Bounds on the magnetization curve of the spin-1/2 Heisenberg antiferromagnet on a bond-depleted body-centred cubic lattice, J = (1, 1/2, 1/4)

Spins 1/2 sit on an infinite body-centred cubic lattice with 1/12 of its bonds removed. Its 3D cell has three sites (A1, A2, B), and A2(0,0,−1) is A2 shifted by (0,0,−1) cells. Each cell's eleven bonds form three symmetry classes:
class 1, J₁ = 1: A1–A2, A1–A2(0,0,−1), A1–A2(0,−1,−1) (making sheets)
class 2, J₂ = 1/2: A1–B, A1–B(0,−1,0), A1–B(0,−1,−1), A2–B(1,0,0), A2–B(1,−1,0), A2–B(1,0,1) (making sheets)
class 3, J₃ = 1/4: A1–A1(1,0,0), A2–A2(1,0,0) (making chains)
H = Σ J Sᵢ·Sⱼ − h Σ Sᶻᵢ counts each bond once, with ħ = 1. Bound the ground-state energy per site e at every h ≥ 0, and the field h* at which all spins become polarized.

Decimal bounds and ranges are rounded outwards (lower ends down, upper ends up). Gaps and the trial energy's size come from the rounded bounds.

Let c₁, c₂, c₃ be the mean of ⟨S·S⟩ over each class, and m that of ⟨Sᶻ⟩, which by site letter is m = (2/3)m(A) + (1/3)m(B). Then e = c₁ + c₂ + (1/6)c₃ − hm. A piece with total spin T has Tᶻ ≤ T, so any rising line under its levels, plotted against T, is an operator inequality in Tᶻ. Averaged over the piece's symmetry copies, it holds for these means in any state. S₁, S₂, … are a piece's spins as listed, and a sum of spins shares its letter with its quantum number.

The bond A1–A2 has levels −3/4, 1/4 at T = 0, 1, so c₁ ≥ max[−3/4, 2m(A) − 3/4].
The bond A1–B likewise gives c₂ ≥ max[−3/4, m(A) + m(B) − 3/4].
The bond A1–A1(1,0,0) likewise gives c₃ ≥ max[−3/4, 2m(A) − 3/4].
(a) On the six-arm star {A1, A2, B, A2(0,0,−1), B(0,−1,0), A2(0,−1,−1), B(0,−1,−1)}, K = S₂+…+S₇ and T = S₁+K give S₁·K = (1/2)T(T+1) − (1/2)K(K+1) − 3/8. Its lowest level for each T is −1, −3/2, −2, 3/2 at T = 1/2, 3/2, 5/2, 7/2, and Tᶻ averages to 4m(A) + 3m(B). So
  3c₁ + 3c₂ ≥ max[−2, 14m(A) + (21/2)m(B) − 43/4].
(b) On the four-arm star {A1, A2, A1(1,0,0), A2(0,0,−1), A2(0,−1,−1)}, K = S₂+S₃+S₄+S₅ and T = S₁+K give S₁·K = (1/2)T(T+1) − (1/2)K(K+1) − 3/8. Its lowest level for each T is −1, −3/2, 1 at T = 1/2, 3/2, 5/2, and Tᶻ averages to 5m(A). So
  3c₁ + c₃ ≥ max[−3/2, (25/2)m(A) − 21/4].
(c) On the complete bipartite graph of 2 + 3 sites {A1, A2(−1,0,0), A2, B, B(0,−1,0)}, K = S₁+S₂, L = S₃+S₄+S₅ and T = K+L give K·L = (1/2)T(T+1) − (1/2)L(L+1) − (1/2)K(K+1). Its lowest level for each T is −5/2, −1, 3/2 at T = 1/2, 3/2, 5/2, and Tᶻ averages to 3m(A) + 2m(B). So
  c₁ + 4c₂ + c₃ ≥ max[−5/2, (9/2)m(A) + 3m(B) − 13/4, (15/2)m(A) + 5m(B) − 19/4].

Minimizing e under these, with c₁ ≤ 1/4, c₂ ≤ 1/4, c₃ ≤ 1/4, |m(A)| ≤ 1/2 and |m(B)| ≤ 1/2, gives a broken line:
h | optimal c₁, c₂, c₃ | optimal m(A), m(B) | e ≥
0 to 6/11 | −5/18, −7/18, −2/3 | 1/24, 3/16 | −7/9 − (13/144)h
6/11 to 6/7 | −3/8, −7/24, −3/8 | 3/16, 47/288 | −35/48 − (155/864)h
6/7 to 3 | −83/180, −37/180, −7/60 | 13/90, 2/5 | −247/360 − (31/135)h
3 to 39/8 | −5/12, −1/12, −1/4 | 1/6, 1/2 | −13/24 − (5/18)h
above 39/8 | 1/4, 1/4, 1/4 | 1/2, 1/2 | 13/24 − (1/2)h
As e is concave in h, and its slope is at least −1/2, only the corners need proof, each by a positive combination of the inequalities:
  h = 0: e = (2/3)(c₁ + c₂) + (1/12)(3c₁ + c₃) + (1/12)(c₁ + 4c₂ + c₃) ≥ −4/9 − 1/8 − 5/24 = −7/9
  h = 6/11: e = (1/22)(c₃ − 2m(A)) + (25/33)(c₁ + c₂) + (2/33)(3c₁ + c₃) + (1/33)(2c₁ + 8c₂ + 2c₃ − 9m(A) − 6m(B)) ≥ −3/88 − 50/99 − 1/11 − 13/66 = −655/792
  h = 6/7: e = (1/14)(c₁ − 2m(A)) + (13/21)(c₁ + c₂) + (1/14)(3c₁ + c₃) + (1/21)(2c₁ + 8c₂ + 2c₃ − 9m(A) − 6m(B)) ≥ −3/56 − 26/63 − 3/28 − 13/42 = −445/504
  h = 3: e = (1/2)(c₁ − 2m(A)) + (c₂ − m(A) − m(B)) + (1/6)(3c₁ + c₃) ≥ −3/8 − 3/4 − 1/4 = −11/8
  h = 39/8: e = (11/24)(−m(B)) + (5/6)(c₁ − 2m(A)) + (1/3)(c₂ − m(A) − m(B)) + (1/12)(2c₁ + 8c₂ + 2c₃ − 15m(A) − 10m(B)) ≥ −11/48 − 5/8 − 1/4 − 19/24 = −91/48

Trial states give upper bounds. In the cone state the spins have azimuth 0° at A1, 180° at A2, 180° at B, advancing by 180°, 0° and 0° per cell along the axes, and one polar angle θ. So e ≤ −(13/24) sin²θ + (13/24) cos²θ − (1/2)h cos θ, which is least at cos θ = (3/13)h, up to 1.
State 1 has all spins up: c₁ = 1/4, c₂ = 1/4, c₃ = 1/4 and m = 1/2, so e ≤ 13/24 − (1/2)h.

The pieces are added one at a time below. Gaps are relative to 0.541, the size of the trial energy at h = 0. The last column is what the inequalities allow once e is at most the trial energy, before that is rounded.
h | e ≥ from bonds | with (a) | with (b) | with (c) | e ≤ | gap | m over its saturated value
0 | −1.625 | −0.792 | −0.792 | −0.778 | −0.541 (cone) | 44% | ≤ 0.56
1 | −1.625 | −0.996 | −0.945 | −0.916 | −0.599 (cone) | 59% | ≤ 0.67
2 | −1.625 | −1.237 | −1.160 | −1.146 | −0.772 (cone) | 69% | ≤ 0.79
3 | −1.625 | −1.477 | −1.375 | −1.375 | −1.060 (cone) | 58% | 0.19 to 0.90
4 | −1.792 | −1.718 | −1.667 | −1.653 | −1.464 (cone) | 35% | 0.37 to 0.99

Above h = 39/8 the lower bound equals the polarized state's energy, so h* ≤ 39/8. The cone is lower than that state up to h = 13/3. Small tilts εu, with u = 2, −2, −1 on A1, A2, B and reversed with each step along the first axis, do better. As Σ(uᵢ − uⱼ)² is 48, 54 and 32 by class, they change a cell's energy by ε²/2 times hΣSᵢuᵢ² − ΣJSᵢSⱼ(uᵢ − uⱼ)² = (9/2)h − 83/4, which is negative for h < 83/18. So 4.611 ≤ h* ≤ 4.875.